Which solvable potential comes closest to a power plus a logarithm?

In the continuum in three dimensions, H = −∇² + V(r) (ħ = 1, mass ½), with V(r) = r² + 0.2 ln r. With n radial nodes, bound the levels (n = 0, ℓ = 1), (n = 1, ℓ = 0), (n = 1, ℓ = 1) and (n = 2, ℓ = 0) by pointwise comparison with solvable potentials. Errors, in brackets, are relative to the kinetic energy.

Bounds are rounded outwards (lower ones down, upper ones up). Errors and the gap come from the printed numbers.

Let U be V plus the centrifugal term. If U − W ≥ c everywhere, min–max puts each level above c plus W's level, and U − W ≤ c puts it below. Each c is proved in interval arithmetic, for rounded parameters. Only some of the forms tried are listed. On each side the last is the best, leaving aside any that barely improves on a simpler one. Errors are measured from the middle of the node count's interval.

For n = 0, ℓ = 1, U = r² + 0.2 ln r + 2/r², and a validated node count gives 5.06922 < E < 5.06923, with a kinetic energy near 2.55.
- The pseudoharmonic form, W = s(s − 1)/r² + b²r², has the level b(4n + 2s + 1). With s = 1.95 and b = 1: W = 1.8525/r² + r² and U − W ≥ 0.1388, tightest at r ≈ 1.2. Adding 1·4.9 ≈ 4.9000 gives E ≥ 5.038 (1.2%).
- The Pöschl–Teller form, W = α²s(s − 1)/sinh²(αr) − α²b(b + 1) sech²(αr), has the level −α²(b − s − 2n)² if b > s + 2n. With α = 0.073, s = 1.98 and b = 192: W = 0.0103403916/sinh²(0.073r) − 197.471424 sech²(0.073r) and U − W ≥ 197.47773, tightest at r ≈ 2.1. Adding −(0.073·190.02)² ≈ −192.41740 gives E ≥ 5.0603 (0.35%).
- Oscillator, with s = 2 and b = 1.02: W = 2/r² + 1.0404r² and U − W ≤ −0.0093, tightest at r ≈ 1.6. Adding 1.02·5 ≈ 5.1000 gives E ≤ 5.091 (0.85%).
- From above, the search found no gain from moving s away from 2 in the oscillator form.
The gap is 1.2%. This is how far the two best curves lie from U:
r | 0.6 | 0.99 | 1.5 | 2 | 2.6
probability inside r | 2% | 15% | 53% | 85% | 98%
Pöschl–Teller, below | 0.0422 | 0.0082 | 0.0058 | 0.0005 | 0.0107
oscillator, above | 0.1074 | 0.0323 | 0.0005 | 0.0137 | 0.0727

For n = 1, ℓ = 0, U = r² + 0.2 ln r, and a validated node count gives 7.0696 < E < 7.0697, with a kinetic energy near 3.55.
- Pseudoharmonic, with s = 0.95 and b = 1: W = −0.0475/r² + r² and U − W ≥ 0.025, tightest at r ≈ 0.69. Adding 1·6.9 ≈ 6.900 gives E ≥ 6.92 (4.2%).
- Pöschl–Teller, with α = 0.096, s = 0.99 and b = 113: W = −0.0000912384/sinh²(0.096r) − 118.720512 sech²(0.096r) and U − W ≥ 118.5711, tightest at r ≈ 2.5. Adding −(0.096·110.01)² ≈ −111.5339 gives E ≥ 7.037 (0.92%).
- Oscillator, with s = 1 and b = 1.01: W = 1.0201r² and U − W ≤ 0.0605, tightest at r ≈ 2.2. Adding 1.01·7 ≈ 7.0700 gives E ≤ 7.131 (1.7%).

For n = 1, ℓ = 1, U = r² + 0.2 ln r + 2/r², and a validated node count gives 9.1097 < E < 9.1098, with a kinetic energy near 4.55.
- Pseudoharmonic, with s = 1.95 and b = 1: W = 1.8525/r² + r² and U − W ≥ 0.1388, tightest at r ≈ 1.2. Adding 1·8.9 ≈ 8.9000 gives E ≥ 9.038 (1.6%).
- Pöschl–Teller, with α = 0.056, s = 1.98 and b = 325: W = 0.0060850944/sinh²(0.056r) − 332.2592 sech²(0.056r) and U − W ≥ 332.2757, tightest at r ≈ 2.6. Adding −(0.056·321.02)² ≈ −323.1768 gives E ≥ 9.098 (0.26%).
- Oscillator, with s = 2 and b = 1.01: W = 2/r² + 1.0201r² and U − W ≤ 0.0605, tightest at r ≈ 2.2. Adding 1.01·9 ≈ 9.0900 gives E ≤ 9.151 (0.91%).

For n = 2, ℓ = 0, U = r² + 0.2 ln r, and a validated node count gives 11.1099 < E < 11.1100, with a kinetic energy near 5.55.
- Pseudoharmonic, with s = 0.95 and b = 1: W = −0.0475/r² + r² and U − W ≥ 0.025, tightest at r ≈ 0.69. Adding 1·10.9 ≈ 10.900 gives E ≥ 10.92 (3.4%).
- Pöschl–Teller, with α = 0.067, s = 0.98 and b = 229: W = −0.0000879844/sinh²(0.067r) − 236.43563 sech²(0.067r) and U − W ≥ 236.3543, tightest at r ≈ 2.8. Adding −(0.067·224.02)² ≈ −225.2803 gives E ≥ 11.074 (0.65%).
- Oscillator, with s = 1 and b = 1.01: W = 1.0201r² and U − W ≤ 0.0605, tightest at r ≈ 2.2. Adding 1.01·11 ≈ 11.1100 gives E ≤ 11.171 (1.1%).

By these comparisons, the step from (n = 0, ℓ = 1) up to (n = 1, ℓ = 0) is between 1.94 and 2.08, which proves their order.